7 particles with the Yukawa repulsion exp(−2r)/r in a periodic 3D cell

7 identical classical particles lie in a periodic cell of volume 7, which is a 1 : 1 : 2 box. They and their images interact by v(r) = exp(−2r)/r. Enclose e₀, the least value of the energy per particle e.

Bounds, including those on the frustration, are rounded outwards (lower ones down, upper ones up). Gaps come from the printed bounds.

The edges are 1.518, 1.518, 3.037, and the wave exp(2πik·x) with indices (n₁ n₂ n₃) has k² = q/9.221, where q = 4n₁² + 4n₂² + n₃². Take Ewald's split v = s + w with s = ∫ exp(−τr²) exp(−1/τ) dτ/√(πτ) over τ > π, and let a hat denote the Fourier transform. Then e = b + ½ Σ s(r) + ½ Σ m ŵ(k). The first sum is over a particle's partners and images, averaged over particles, and the second over k ≠ 0, with m = |Σ exp(2πik·x)|²/49. The constant is b = [ŵ(0) − w(0)]/2 = 0.84012. Both sums are nonnegative, and a particle's own images give 0.000140, so e₀ ≥ 0.8402.

A Bravais lattice fits if its reciprocal basis has integer indices with determinant ±7. The best found are:
basis | q | first three r (partners) | ½ Σ s | ½ Σ m ŵ | e, at most
(1 −1 0) (1 1 −1) (1 0 3) | 8, 9, 13 | 0.92 (2), 1.017 (2), 1.168 (4) | 0.0315 | 0.0303 | 0.9020
(1 0 2) (1 −1 −1) (1 1 −2) | 8, 9, 12 | 0.894 (2), 1.063 (2), 1.106 (2) | 0.0334 | 0.0310 | 0.9046
(1 0 2) (0 1 2) (1 1 −3) | 8, 8, 17 | 0.751 (2), 1.246 (4), 1.265 (2) | 0.0674 | 0.0476 | 0.9552
(1 0 1) (1 −1 −2) (1 1 −3) | 5, 12, 17 | 0.812 (2), 0.994 (4), 1.406 (2) | 0.0611 | 0.0713 | 0.9726
The best of 304 numerical descents is lower by 0.0063. Its fractional coordinates are about (0 0 0), (0 0 0.43), (0 0.5 0.71), (0.5 0 0.21), (0.5 0 0.71), (0.5 0.5 0), (0.5 0.5 0.43). A particle's nearest partners average 2.29 at 1.00, 3.43 at 1.07, 4.57 at 1.15 and 0.57 at 1.30, and its verified energy gives e₀ ≤ 0.8957.

Following Delsarte and Yudin, move a function g(x) = Σ g_k cos(2πk·x)/7 from the first sum to the second. Both stay nonnegative if g lies below s summed over images and g_k ≥ −ŵ(k), and the bound rises by [g₀ − g(0)]/2. Linear programs find g, and Taylor bounds on boxes prove the inequality. Gaps are relative to the 0.0556 between b and the upper bound. Unused waves have g_k = 0, so their ½ Σ m ŵ is dropped, which is listed for the best trial on the same scale. The relaxed (dual) optimum can give an unused wave an impossible m ≤ −0.002, and the first with k² < 5.5 is named.
q up to | waves | lower bound | gap | dropped | violated | seconds
1 | 2 | 0.8444 | 92% | 53% | m(0 0 2) = −0.67 | 0.1
5 | 16 | 0.8609 | 63% | 34% | m(1 0 2) = −0.12 | 0.2
9 | 38 | 0.8706 | 45% | 21% | m(1 1 3) = −0.12 | 0.3
21 | 116 | 0.8830 | 23% | under 0.1% | m(1 1 4) = −0.31 | 0.2
33 | 202 | 0.8842 | 21% | under 0.1% | m(3 0 0) = −0.11 | 0.5
45 | 344 | 0.8842 | 21% | under 0.1% | – | 0.6
So 0.8842 ≤ e₀ ≤ 0.8957.

Some waves of the best certificate, with m averaged over those related by symmetry (uncertified; 0 means zero within the solvers' tolerance):
indices | number | q | k | ŵ | ŵ + g_k | m, relaxed | m, trial
(0 0 1) | 2 | 1 | 0.329 | 0.785 | 0.779 | 0 | 0.00030
(0 0 2) | 2 | 4 | 0.659 | 0.111 | 0.0892 | 0 | 0.0077
(1 0 0) | 4 | 4 | 0.659 | 0.111 | 0.0893 | 0 | 0.020
(1 0 1) | 8 | 5 | 0.736 | 0.0655 | 0.0455 | 0 | 0.020
(1 0 2) | 8 | 8 | 0.931 | 0.0157 | 0.0036 | 0 | 0.020
(1 1 0) | 4 | 8 | 0.931 | 0.0157 | 0.0027 | 0 | 0.020
(0 0 3) | 2 | 9 | 0.988 | 0.0100 | 0 | 0.37 | 0.25
(1 1 1) | 8 | 9 | 0.988 | 0.0100 | 0 | 0.19 | 0.072
(1 1 2) | 8 | 12 | 1.141 | 0.00277 | 0 | 0.85 | 0.89
(1 0 3) | 8 | 13 | 1.187 | 0.00183 | 0 | 0.015 | 0.020
(0 0 4) | 2 | 16 | 1.317 | 0.000541 | 0 | 0.70 | 0.62
(2 0 0) | 4 | 16 | 1.317 | 0.000541 | 0 | 0.95 | 1
Over all waves, and from unrounded values, the trial's ½ Σ (ŵ + g_k) m is 82% of the gap, with 33% from (1 0 1), and its pairs' s − g is the rest.

The infinite fcc crystal has e = 0.8802. This cell provably frustrates it, by between 0.0040 and 0.016 per particle.